Which solvable potential comes closest to a Green–Sellin–Zachor potential?

In the continuum in three dimensions, H = −½∇² + V(r) in atomic units, with V(r) = −(1 + 12/(1 + 0.5(e^(2r) − 1)))/r. With n radial nodes, bound the levels (n = 0, ℓ = 1), (n = 1, ℓ = 0), (n = 1, ℓ = 1) and (n = 2, ℓ = 0) by pointwise comparison with solvable potentials. Errors, in brackets, are relative to the binding energy.

Bounds are rounded outwards (lower ones down, upper ones up). Errors and the gap come from the printed numbers.

Let U be V plus the centrifugal term. If U − W ≥ c everywhere, min–max puts each level above c plus W's level, and U − W ≤ c puts it below. Each c is proved in interval arithmetic, for rounded parameters. Only some of the forms tried are listed. On each side the last is the best, leaving aside any that barely improves on a simpler one. Errors are measured from the middle of the node count's interval.

For n = 0, ℓ = 1, U = −(1 + 12/(1 + 0.5(e^(2r) − 1)))/r + 1/r², and a validated node count gives −9.7794 < E < −9.7793.
- The Eckart form, W = ½[s(s − 1)α²/sinh²(αr) − bα coth(αr)], has the level ½[−b²/(2n + 2s)² − α²(n + s)²] if b > 2α(n + s)². With α = 1.1, s = 2 and b = 26.4: W = 1.21/sinh²(1.1r) − 14.52 coth(1.1r) and U − W ≥ 14.277, tightest at r ≈ 0.24. Adding ½[−(26.4/4)² − 2.2²] ≈ −24.200 gives E ≥ −9.93 (1.5%).
- The Coulomb form, W = ½[s(s − 1)/r² − b/r], has the level ½[−b²/(2n + 2s)²]. With s = 2 and b = 25.5: W = 1/r² − 12.75/r and U − W ≤ 10.826, tightest at r ≈ 0.32. Adding ½[−(25.5/4)²] ≈ −20.320 gives E ≤ −9.49 (3.0%).
- Eckart, with α = 0.99, s = 2.01 and b = 26.5: W = 0.994850505/sinh²(0.99r) − 13.1175 coth(0.99r) and U − W ≤ 13.9765, tightest at r ≈ 0.50. Adding ½[−(26.5/4.02)² − 1.9899²] ≈ −23.7073 gives E ≤ −9.730 (0.50%).
- From above, the search found no gain from moving s away from 2 in the Coulomb form.
The gap is 2.0%. This is how far the two best curves lie from U:
r | 0.12 | 0.22 | 0.37 | 0.58 | 0.86
probability inside r | 2% | 15% | 50% | 85% | 98%
Eckart, below | 0.372 | 0.008 | 0.083 | 0.261 | 0.338
Eckart, above | 0.146 | 0.063 | 0.020 | 0.008 | 0.148

For n = 1, ℓ = 0, U = −(1 + 12/(1 + 0.5(e^(2r) − 1)))/r, and a validated node count gives −10.0162 < E < −10.0161.
- Eckart, with α = 1.1, s = 1 and b = 26.6: W = −14.63 coth(1.1r) and U − W ≥ 14.246, tightest at r ≈ 0.33 and 2.1. Adding ½[−(26.6/4)² − 2.2²] ≈ −24.531 gives E ≥ −10.29 (2.7%).
- Coulomb, with s = 1 and b = 25.5: W = −12.75/r and U − W ≤ 10.826, tightest at r ≈ 0.32. Adding ½[−(25.5/4)²] ≈ −20.320 gives E ≤ −9.49 (5.3%).
- Eckart, with α = 0.91, s = 1 and b = 26: W = −11.83 coth(0.91r) and U − W ≤ 12.8628, tightest at r ≈ 0.53. Adding ½[−(26/4)² − 1.82²] ≈ −22.7812 gives E ≤ −9.918 (0.98%).

For n = 1, ℓ = 1, U = −(1 + 12/(1 + 0.5(e^(2r) − 1)))/r + 1/r², and a validated node count gives −0.6481 < E < −0.6480.
- Eckart, with α = 1.2, s = 2 and b = 27.5: W = 1.44/sinh²(1.2r) − 16.5 coth(1.2r) and U − W ≥ 16.2533, tightest at r ≈ 0.57 and 2.1. Adding ½[−(27.5/6)² − 3.6²] ≈ −16.9835 gives E ≥ −0.731 (13%).
- Eckart, with α = 1.1, s = 2 and b = 26: W = 1.21/sinh²(1.1r) − 14.3 coth(1.1r) and U − W ≤ 14.3258, tightest at r ≈ 0.96. Adding ½[−(26/6)² − 3.3²] ≈ −14.8339 gives E ≤ −0.508 (22%).

For n = 2, ℓ = 0, U = −(1 + 12/(1 + 0.5(e^(2r) − 1)))/r, and a validated node count gives −0.9042 < E < −0.9041.
- Eckart, with α = 1.1, s = 1 and b = 26.7: W = −14.685 coth(1.1r) and U − W ≥ 14.3319, tightest at r ≈ 2.2. Adding ½[−(26.7/6)² − 3.3²] ≈ −15.3463 gives E ≥ −1.015 (12%).
- Eckart, with α = 1, s = 1 and b = 25.1: W = −12.55 coth(r) and U − W ≤ 12.627, tightest at r ≈ 0.91. Adding ½[−(25.1/6)² − 3²] ≈ −13.2501 gives E ≤ −0.623 (31%).

By these comparisons, the step from (n = 1, ℓ = 0) up to (n = 0, ℓ = 1) is between −0.02 and 0.56, which leaves their order open.